Weighted clusters for the SU(4) Heisenberg model on a six-coordinated hexagonal net, J = (0.5, 1)

SU(4) spins, each with four colours, sit on an infinite six-coordinated hexagonal net. Its 3D cell has three sites (A1 to A3), and A2(1,3,0) is A2 shifted by (1,3,0) cells. Each cell's nine bonds form two symmetry classes:
class 1, J₁ = 0.5: A1–A2, A1–A2(1,3,0), A1–A3(0,0,1), A1–A3(−2,1,1), A2–A3, A2–A3(−3,−2,0) (making separate nets)
class 2, J₂ = 1: A1–A1(1,1,0), A2–A2(1,0,0), A3–A3(0,1,0) (making chains)
H = Σ J Pᵢⱼ counts each bond once. Pᵢⱼ swaps two sites' colours. Bound the ground-state energy per site, e.

Bounds are rounded outwards (lower ones down, upper ones up), and a tiny safety margin can shift even round values. Unless stated otherwise, gaps and percentages come from the printed numbers.

Let p₁, p₂ be the means of ⟨P⟩ over each class. Then e = p₁ + p₂. The contents of Young diagrams with at most four rows show p₂ ≥ −1 on a bond and 4p₁ + 2p₂ ≥ −3 on a six-arm star (A1, A2, A3(0,0,1), A1(1,1,0), A1(−1,−1,0), A2(1,3,0), A3(−2,1,1)). Multiplying by 0.5 and 0.25 and summing gives e ≥ −1.2500.

Any state bounds e from above. These repeat a unit along the given cell vectors, perhaps with commuting or disjoint gates on top, so that interval arithmetic can evaluate them on the infinite lattice.
optimized unit | repeated by | e ≤
nine unentangled spins | (1,2,0) (1,−1,0) (0,0,1) | 10⁻⁶
two 8-site and two 4-site clusters | (2,3,0) (2,−1,0) (1,0,1) | −0.5042
two 8-site and two 4-site clusters joined by five 2-site gates | (2,3,0) (2,−1,0) (1,0,1) | −0.5528

For Anderson's cluster bound, spread one cell's total couplings, 3 for p₁ and 3 for p₂, over the matching terms in a cluster, to make an operator W. Averaged over its symmetry copies, ⟨W⟩ = 3e in the ground state, so e ≥ λ/3 for its lowest eigenvalue λ. The weights can be tuned, and other terms added with weights that cancel over equivalent places, since neither changes that average. These are five of 38 clusters tried with tuned weights, each the best trade-off of bound and simplicity in its size range, except IV, picked as a weaker contrast:
I, A1 with four of its six neighbours: A1, A1(1,1,0), A1(−1,−1,0), A2, A2(1,3,0)
II, A1 with its six neighbours: A1, A1(1,1,0), A1(−1,−1,0), A2, A2(1,3,0), A3(0,0,1), A3(−2,1,1)
III, a class-1 bond with six of its ten neighbours: A1, A2, A1(−1,−1,0), A2(−1,0,0), A2(1,0,0), A1(1,1,0), A3(0,0,1), A2(1,3,0)
IV, a class-2 bond with six of its ten neighbours: A1, A1(1,1,0), A2(1,1,0), A2(1,3,0), A1(−1,−1,0), A1(2,2,0), A3(0,0,1), A3(−1,2,1)
V, a class-1 bond with eight of its ten neighbours: A1, A2, A1(−1,−1,0), A2(−1,0,0), A2(1,0,0), A1(1,1,0), A3(0,0,1), A1(−1,−3,0), A2(1,3,0), A3(−2,1,1)

The table has certified lower bounds on e, with the number of free weights in brackets. The gap is from a row's best bound to the best trial state's energy, relative to 1.0528, that state's depth below the infinite-temperature energy 0.5.
cluster | sites | bonds by class | equal weights | tuned weights | added pair terms | added three-site terms | gap | seconds
I | 5 | 2+2 | −1.5001 | none free | none free | none free | 90% | <0.1
II | 7 | 4+2 | −1.2501 | −1.2501 (1) | none free | none free | 66% | 0.5
III | 8 | 3+4 | −1.3946 | −1.2772 (5) | −1.2381 (10) | −1.2279 (18) | 64% | 1
IV | 8 | 4+3 | −1.6331 | −1.4023 (2) | none free | none free | 81% | 0.4
V | 10 | 5+4 | −1.3704 | −1.2032 (7) | −1.1265 (19) | not run | 54% | 7
On V, tuned weights close 20% of the gap from −1.3704 and added pair terms 9.4%. The 7 sites of II beat the 8 of IV by 0.1522.

Number the sites of V from 1 to 10. Each row's terms share its weight evenly.
for | terms | equal weight | mean in a ground state of that W | tuned weight
p₁ | 1–2 | 0.6 | 0.043 | 1.2
p₁ | 1–7 | 0.6 | −0.328 | 0.6
p₁ | 1–9 | 0.6 | −0.328 | 0.6
p₁ | 1–10 | 0.6 | −0.328 | 0.6
p₁ | 2–8 | 0.6 | −0.984 | 0
p₂ | 1–3 | 0.75 | −0.985 | 0.9
p₂ | 1–6 | 0.75 | −0.985 | 0.9
p₂ | 2–4 | 0.75 | −0.986 | 0.6
p₂ | 2–5 | 0.75 | −0.986 | 0.6
Equal weights let p₁ be −0.984 on 2–8 but 0.043 on the equivalent 1–2. Tuning gives these two terms the weights 0 and 1.2, and both means become −0.283 in a mixture of the tuned W's lowest states. For the Young diagrams [4,2,2,2], [4,3,2,1], [5,2,2,1], [3,3,2,2], [3,3,3,1], W's lowest levels are −3.6103, −3.6103, −3.6103, −3.5526, −3.5526, and no other sector goes below the least of them. With these rounded weights, interval Cholesky factorization proves W ≥ −3.6103, so e ≥ −1.2035. The table's −1.2032 comes from a separate certificate, with the weights tuned to seven decimals.

That optimum still tells apart operators that the lattice makes equivalent. Added terms equalize the sets (a), (b) and (c) in turn, each the best of up to four tried, using seven of the twelve further free weights.
set | added terms | mean just before its turn | weight
(a) | P on 1–4 | 0.250 | 0.207
(a) | P on 3–10 | −0.325 | −0.025
(a) | P on 5–8 | −0.371 | −0.083
(a) | P on 6–7 | −0.325 | −0.099
(b) | P on 1–5 | 0.223 | 0.206
(b) | P on 3–7 | −0.401 | −0.025
(b) | P on 4–8 | −0.281 | −0.083
(b) | P on 6–10 | −0.401 | −0.098
(c) | P on 2–3 | 0.101 | 0.101
(c) | P on 6–9 | −0.608 | −0.101
The nine earlier weights are now 0.919, 0.619, 0.583, 0.62, 0.259, 0.781, 1.341, 0.439, 0.439. With this rounding, W ≥ −3.3920, so e ≥ −1.1307, a gain of 0.0728. With unrounded weights, the three steps bring 52.8%, 30.7% and 16.5% of the gain. The table's −1.1265 comes from a separate certificate, with all 19 free weights tuned to seven decimals.

The best lower bound is the table's entry for V with added pair terms, whose certificate isn't printed. So −1.1265 ≤ e ≤ −0.5528, which is 0.5528 to 1.1265 below the unentangled state's 0.
uncertified mean | optimum of cluster V | best trial state | difference × coefficient in e
p₁ | −0.2860 | 0.1976 | 0.4836
p₂ | −0.8404 | −0.7504 | 0.0900
The last column adds up to 0.5736, which differs from cluster V's gap of 0.5737 owing to rounding.

Retuning cluster II, without added terms, at other values of J₁ gives these bounds, beside its uncertified means:
J₁ | e ≥ | p₁ | p₂
−0.1 | −1.0771 | 0.44 | −0.99
0.1 | −1.0501 | −0.25 | −1.00
0.3 | −1.1501 | −0.25 | −1.00
0.7 | −1.3501 | −0.25 | −1.00
0.9 | −1.4501 | −0.25 | −1.00
1.3 | −1.9096 | −0.70 | −0.10
Used as a trial state at another J₁, the original ground state has energy e + (2p₁)(J₁ − 0.5), which can't be below that row's bound. Since e ≤ −0.5528, J₁ = 1.3 gives p₁ ≥ (−1.9096 + 0.5528)/1.6 ≥ −0.848 and J₁ = −0.1 gives p₁ ≤ (−1.0771 + 0.5528)/(−1.2) ≤ 0.437.